Freezing one spin at a time: a lower bound for an acyclic C₁₃H₁₅ anion in the Hubbard model

The neutral parent is C₁₃H₁₅, with the SMILES [CH2]C(C=C)=CC=CC=CC(=C)C=C. Its 13 carbons, numbered in that order, have one π orbital each, and the 12 bonds are 1–2–3–4, 5–6–…–11, 12–13, 2–5 and 10–12. The Hamiltonian is H = −t Σ hᵢⱼ + U Σ nᵢ↑nᵢ↓, where hᵢⱼ = Σσ (c†ᵢσ cⱼσ + h.c.) hops along a bond. Here t = 1 and U = 2, so energies are in units of t.

We bound E₀, the lowest energy of this finite lattice model with 14 π electrons, from below using only 13×13 matrices.

Bounds are rounded outwards (lower ones down, upper ones up), unless marked “about”. Gaps and percentages come from the printed numbers.

The Hückel levels are ±2.042, ±1.932, ±1.520, ±1, ±0.720, ±0.518 and 0, so 14 free electrons close a shell below a gap of 0.518. Minimizing the one-body part and the interaction separately gives about −13.46. From above, the best determinant found, which breaks spin symmetry with |n↑ − n↓| up to 0.57, gives −7.961 and a matrix-product state of bond dimension 200 gives E₀ ≤ −8.938, a correlation energy of 0.977.

Every multiplet has a state with seven electrons of each spin. Write H = H↑ + H↓, where H↑ has the up spins' one-body terms and half of the interaction. The down electrons don't move in H↑ (a Falicov–Kimball model), so its minimum is found by freezing them on seven atoms, raising those by 1, and filling the lowest seven levels. H↓ has the same minimum. There are 1,716 patterns, in 868 symmetry classes, and all were bounded in interval arithmetic in 0.08 s. These are the lowest eight and the highest two. A bond is cut if just one of its ends holds a frozen electron.

frozen on | equivalent patterns | bonds cut | moving electrons there | energy ≥
{2, 3, 4, 6, 8, 10, 13} | 2 | 10 | 2.45 | −4.8009
{2, 4, 6, 7, 8, 10, 13} | 1 | 10 | 2.45 | −4.7619
{2, 4, 5, 6, 8, 10, 13} | 2 | 10 | 2.47 | −4.7515
{2, 3, 4, 6, 8, 10, 12} | 2 | 9 | 2.53 | −4.7417
{2, 4, 6, 8, 10, 11, 12} | 2 | 10 | 2.48 | −4.7382
{2, 4, 6, 8, 9, 10, 12} | 2 | 9 | 2.51 | −4.7131
{2, 4, 6, 7, 8, 10, 12} | 2 | 9 | 2.53 | −4.7085
{1, 2, 4, 6, 8, 10, 13} | 2 | 11 | 2.55 | −4.7041
{1, 2, 5, 7, 8, 9, 11} | 2 | 5 | not unique | −4.0046
{1, 5, 6, 7, 8, 9, 11} | 1 | 4 | not unique | −3.9703

With {2, 3, 4, 6, 8, 10, 13} frozen, the filled levels are −1.580, −1.414, −1.019, −0.525, −0.262 and 0 (twice), and the next is 1.226. Before rounding, the filled levels add up to the table's first energy, so E₀ ≥ 2×(−4.8009) = −9.6018. That closes 85% of the distance from −13.46 to the upper bound and leaves 68% of the correlation energy.

Nothing yet makes the frozen and the moving electrons share one density, as the two spins do at Sᶻ = 0 in any multiplet. Adding Σ wᵢ(nᵢ↑ − nᵢ↓) to H↑ and subtracting it from H↓ leaves H unchanged, and keeps the halves mirror images. A moving electron now pays wᵢ and a frozen one −wᵢ. The table gives mean densities per spin and atom for the pattern above, each rounded on its own, and tuned values of w, with w₁ = 0.

equivalent atoms | frozen | moving | trial state | w
1, 11 | 0 | 0.82 | 0.55 | 0
2, 10 | 1 | 0.34 | 0.53 | −0.09
3, 12 | 1/2 | 0.61 | 0.50 | −0.09
4, 13 | 1 | 0.32 | 0.51 | −0.06
5, 9 | 0 | 0.74 | 0.58 | −0.03
6, 8 | 1 | 0.30 | 0.54 | −0.09
7 | 0 | 0.73 | 0.58 | −0.06

lowest patterns now | bonds cut | filled levels' sum ≥ | Σw over the pattern | energy ≥
{2, 4, 6, 9, 10, 11, 12} | 8 | −5.0702 | −0.45 | −4.6202
{2, 4, 6, 8, 9, 11, 12} | 11 | −5.0701 | −0.45 | −4.6201
{1, 3, 5, 7, 9, 10, 12} | 10 | −5.0066 | −0.39 | −4.6166
{2, 4, 7, 9, 10, 11, 12} | 8 | −5.0357 | −0.42 | −4.6157
{2, 4, 6, 7, 9, 11, 12} | 11 | −5.0350 | −0.42 | −4.6150
{1, 2, 4, 5, 8, 10, 13} | 9 | −5.0313 | −0.42 | −4.6113

So E₀ ≥ 2×(−4.6202) = −9.2404, and the gap shrinks by 54%, to 31% of the correlation energy. For other U and electron numbers N the same steps give:

U | N | a lowest pattern at w = 0 | bonds cut | E₀ ≥ | with tuned w | E₀ ≤ (determinant)
−4 | 14 | {1, 3, 5, 7, 9, 11, 12} | 12 | −36.083 | −35.812 | −33.597
0.5 | 14 | {2, 3, 4, 6, 8, 10, 13} | 10 | −13.792 | −13.664 | −13.566
4 | 14 | {2, 3, 4, 6, 8, 10, 13} | 10 | −5.332 | −4.891 | −2.425
8 | 14 | {2, 3, 4, 6, 8, 10, 13} | 10 | 1.057 | 1.393 | 4.021
16 | 14 | {1, 2, 3, 5, 6, 8, 10} | 7 | 10.670 | 10.944 | 13.197
2 | 12 | {1, 3, 5, 7, 9, 11} | 10 | −11.602 | −11.241 | −9.961
2 | 16 | {2, 3, 4, 6, 7, 9, 10, 12} | 7 | −6.117 | −5.679 | −4.616